Closed walks for free fermions on the infinite honeycomb lattice

Each site has one fermion mode, and the number of particles is free. Letters name the sites of a cell, subscripts give the cell's coordinates, and H is the sum of h over all translations. Enclose the ground-state energy per cell, e₀, for
  (a) h = (−a₀₀†b₀₀ − 2b₀₀†a₁₀ − 2b₀₀†a₀₁ + h.c.)
  (b) h = (−a₀₀†b₀₀ − b₀₀†a₁₀ − b₀₀†a₀₁ + h.c.) + a₀₀†a₀₀ + b₀₀†b₀₀
  (c) h = (−a₀₀†b₀₀ − b₀₀†a₁₀ − b₀₀†a₀₁ + h.c.)
  (d) h = (−2a₀₀†b₀₀ − 3b₀₀†a₁₀ − 3b₀₀†a₀₁ + h.c.)

Bounds, including intermediate ones, are rounded outwards (lower ones down, upper ones up). Percentages come from the rounded numbers as printed.

(a) Let T be the one-particle matrix, with traces per cell. Filling its negative levels gives e₀ = (tr T − S)/2, with S = tr |T|. S is bounded through the traces of powers of T, which are sums over closed walks. Here tr T = 0. Applied to each site's unit vector, T, T² and T³ give the nonzero amplitudes (with × marking repeats)
  site a (and b, in another order): {−2 ×2, −1}, {2 ×4, 4 ×2, 9}, {−28 ×2, −17, −8 ×5, −4 ×2, −2 ×2}
Their squared norms add up to tr T² = 2·9 = 18, tr T⁴ = 2·129 = 258 and tr T⁶ = 2·2217 = 4434. By Hölder's inequality, √((tr T²)³/tr T⁴) ≤ S ≤ √(n tr T²) for n sites. That is √(18³/258) ≤ S ≤ √(2·18), or 4.7544 ≤ S ≤ 6.

By the rows' sums of absolute values, every level has a size x between 0 and 5. Sum over the levels a polynomial that is nonnegative there, and whose only odd power is x:
  (2x − 5)²(5 − x)(x + 10) = −4x⁴ + 275x² − 1125x + 1250, so S ≤ (−4·258 + 275·18 + 1250·2)/1125 = 6418/1125 ≤ 5.7049
  (x² − 6x + 8)²(x² + 12x + 44) = x⁶ − 48x⁴ + 1200x² − 3456x + 2816, so S ≤ (4434 − 48·258 + 1200·18 + 2816·2)/3456 = 9641/1728 ≤ 5.5793
  x(x − 3)²(5 − x)(11x² + 121x + 384) = −11x⁶ + 518x⁴ − 9531x² + 17280x, so S ≥ (11·4434 − 518·258 + 9531·18)/17280 = 301/60 ≥ 5.0166
Finally, e₀ = −S/2.

Hence −2.7897 ≤ e₀ ≤ −2.5083, a gap of 11% of the upper bound's depth below the spectrum's mean (at 0). A grid of wavevectors gives −2.724 (uncertified).

(b) Here tr T = 2. Applied to each site's unit vector, T, T² and T³ give the nonzero amplitudes
  site a (and b): {−1 ×3, 1}, {−2 ×3, 1 ×6, 4}, {−8 ×3, −2 ×3, −1 ×6, 3 ×6, 10}
So tr T² = 2·4 = 8, tr T⁴ = 2·34 = 68 and tr T⁶ = 2·364 = 728. By Hölder's inequality, √(8³/68) ≤ S ≤ √(2·8), or 2.7439 ≤ S ≤ 4.

Now x ≤ 4:
  (2x − 3)²(4 − x)(x + 7) = −4x⁴ + 139x² − 363x + 252, so S ≤ (−4·68 + 139·8 + 252·2)/363 = 448/121 ≤ 3.7025
  (2x² − 9x + 8)²(4x² + 36x + 97) = 16x⁶ − 456x⁴ + 6033x² − 11664x + 6208, so S ≤ (16·728 − 456·68 + 6033·8 + 6208·2)/11664 = 5165/1458 ≤ 3.5426
  x(2x − 5)²(4 − x)(36x² + 324x + 845) = −144x⁶ + 4504x⁴ − 56325x² + 84500x, so S ≥ (144·728 − 4504·68 + 56325·8)/84500 ≥ 2.9486
Finally, e₀ = (2 − S)/2.

Hence −0.7713 ≤ e₀ ≤ −0.4743, a gap of 20% of the upper bound's depth below the spectrum's mean (at 1). A grid of wavevectors gives −0.645.

(c) Here tr T = 0. Applied to each site's unit vector, T, T² and T³ give the nonzero amplitudes
  site a (and b): {−1 ×3}, {1 ×6, 3}, {−5 ×3, −2 ×3, −1 ×6}
So tr T² = 2·3 = 6, tr T⁴ = 2·15 = 30 and tr T⁶ = 2·93 = 186. By Hölder's inequality, √(6³/30) ≤ S ≤ √(2·6), or 2.6832 ≤ S ≤ 3.4642.

Now x ≤ 3:
  (2x − 3)²(3 − x)(x + 6) = −4x⁴ + 99x² − 243x + 162, so S ≤ (−4·30 + 99·6 + 162·2)/243 = 266/81 ≤ 3.2840
  (x² − 4x + 3)²(x² + 8x + 19) = x⁶ − 23x⁴ + 235x² − 384x + 171, so S ≤ (186 − 23·30 + 235·6 + 171·2)/384 = 13/4 = 3.25
  x(x − 2)²(3 − x)(7x² + 49x + 100) = −7x⁶ + 131x⁴ − 1012x² + 1200x, so S ≥ (7·186 − 131·30 + 1012·6)/1200 = 2.87
Finally, e₀ = −S/2.

Hence −1.625 ≤ e₀ ≤ −1.435, a gap of 13% of the upper bound's depth below the spectrum's mean (at 0). A grid of wavevectors gives −1.575.

(d) Here tr T = 0. Applied to each site's unit vector, T, T² and T³ give the nonzero amplitudes
  site a (and b): {−3 ×2, −2}, {6 ×4, 9 ×2, 22}, {−105 ×2, −80, −36 ×3, −27 ×2, −18 ×2, −12 ×2}
So tr T² = 2·22 = 44, tr T⁴ = 2·790 = 1580 and tr T⁶ = 2·34732 = 69464. By Hölder's inequality, √(44³/1580) ≤ S ≤ √(2·44), or 7.3426 ≤ S ≤ 9.3809.

Now x ≤ 8:
  (x − 4)²(8 − x)(x + 16) = −x⁴ + 176x² − 1152x + 2048, so S ≤ (−1580 + 176·44 + 2048·2)/1152 = 285/32 ≤ 8.9063
  (x² − 10x + 22)²(x² + 20x + 122) = x⁶ − 134x⁴ + 9252x² − 44000x + 59048, so S ≤ (69464 − 134·1580 + 9252·44 + 59048·2)/44000 ≤ 8.7030
Finally, e₀ = −S/2.

Hence −4.3515 ≤ e₀ ≤ −3.6713, a gap of 19% of the upper bound's depth below the spectrum's mean (at 0). A grid of wavevectors gives −4.264.